Two spinless fermions on a ring with a barrier

Two spinless fermions (ħ = m = 1) move in the continuum on a ring of circumference 12, with −6 ≤ x ≤ 6, in the potential v(x) = 0.2χ[−0.25, 0.25], where χ is 1 on its interval and 0 elsewhere. They have the Rydberg-dressed repulsion w(r) = 1/[1 + (r/2)⁶] along the chord r = (12/π)|sin(πΔx/12)|. E is the lowest level without flux. What does a flux Φ of half a quantum do?

Bounds, including those on w and one-particle levels, are rounded outwards (lower ones down, upper ones up). Tabulated gaps come from the printed numbers.

The lowest one-particle levels are:
Φ | orbital | free wavenumber | energy to first order in v | certified at least
0 | 1 | 0 | 0 + 0.0083 | 0.0069
0 | 2, 3 | ±(1/6)π | 0.1371 + 0.0083 ± 0.0082 | 0.1371, 0.1532
0 | 4, 5 | ±(1/3)π | 0.5483 + 0.0083 ± 0.0080 | 0.5486, 0.5646
0 | 6, 7 | ±(1/2)π | 1.2337 + 0.0083 ± 0.0075 | 1.2345, 1.2497
½ | 1, 2 | ±(1/12)π | 0.0343 + 0.0083 ± 0.0083 | 0.0342, 0.0492
½ | 3, 4 | ±(1/4)π | 0.3084 + 0.0083 ± 0.0081 | 0.3086, 0.3248
Dropping w gives E ≥ 0.0069 + 0.1371 = 0.1440, and w ≥ w(12/π) ≥ 0.020 raises that to 0.1640.

A preliminary trial state gives E ≤ 0.23. Bazley's inequality w ≥ P[P(w + c)⁻¹P]⁻¹P − c holds for any projection P and shift c > 0. If P keeps the orbital products with energy under the cutoff 0.23 + c, all others stay at or above 0.23, and a finite matrix gives the bound. For the orbitals (1,2) alone, ⟨w⟩ ≈ 0.382 − 0.270 ≈ 0.112 would become 1/2.702 − 0.3 ≈ 0.070 at c = 0.3. The cutoff 0.53 keeps (1,2), (1,3) and (2,3), where 1/(w + 0.3) ≈ [[2.702, 0, 0.063], [0, 2.672, 0], [0.063, 0, 2.092]]. From unrounded entries and orbital energies, H becomes [[0.215, 0, −0.011], [0, 0.235, 0], [−0.011, 0, 0.469]], which gives 0.214. The final trial state's main configurations in the first eight orbitals have these uncertified weights.
orbitals | energy | in that matrix's lowest state | in the final trial state
(1,2) | 0.0069 + 0.1371 = 0.1440 | 0.9981 | 0.9647
(2,5) | 0.1371 + 0.5646 = 0.7017 | left out | 0.0162
(3,4) | 0.1532 + 0.5486 = 0.7018 | left out | 0.0161
(2,3) | 0.1371 + 0.1532 = 0.2903 | 0.0019 | 0.0023
(4,7) | 0.5486 + 1.2497 = 1.7983 | left out | 0.0002
(5,6) | 0.5646 + 1.2345 = 1.7991 | left out | 0.0002
all others | – | under 0.0005 | 0.0003

Rayleigh–Ritz gives upper bounds, and gaps are relative to w's effect, 0.0791.
c | cutoff | states | lower | upper | gap | time
0.3 | 0.53 | 3 | 0.214 | 0.256 | 53% | 30 ms
1 | 1.23 | 10 | 0.2225 | 0.2241 | 2.0% | 20 ms
3 | 3.23 | 31 | 0.223053 | 0.223129 | 0.096% | 30 ms
10 | 10.23 | 114 | 0.2230857 | 0.2230869 | 0.0015% | 40 ms
So 0.2230857 ≤ E ≤ 0.2230869. Even without w, the enclosures of the orbital energies would leave a gap of 5.3×10⁻⁷. The trial state has ⟨w⟩ ≈ 0.0596 and largest natural occupations 0.983, 0.983, 0.017, 0.017.

The same method encloses the other state.
state | bound without w | main orbitals and weight | lower | upper | minus E
lowest level at Φ = ½ | 0.0834 | (1,2), 96% | 0.1644483 | 0.1644498 | [−0.0586386, −0.0586359]
The flux lowers the ground state by between 0.0586359 and 0.0586386.

Other repulsions give:
w | ground state at Φ = 0 | at Φ = ½ | shift
0.1/[1 + (r/2)⁶] | [0.15487, 0.15488] | [0.09459, 0.09460] | [−0.06029, −0.06027]
0.25/[1 + (r/2)⁶] | [0.16921, 0.16922] | [0.10934, 0.10935] | [−0.05988, −0.05986]
0.5/[1 + (r/2)⁶] | [0.18976, 0.18977] | [0.13042, 0.13044] | [−0.05935, −0.05932]
1.5/[1 + (r/2)⁶] | [0.25060, 0.25061] | [0.19239, 0.19240] | [−0.05822, −0.05820]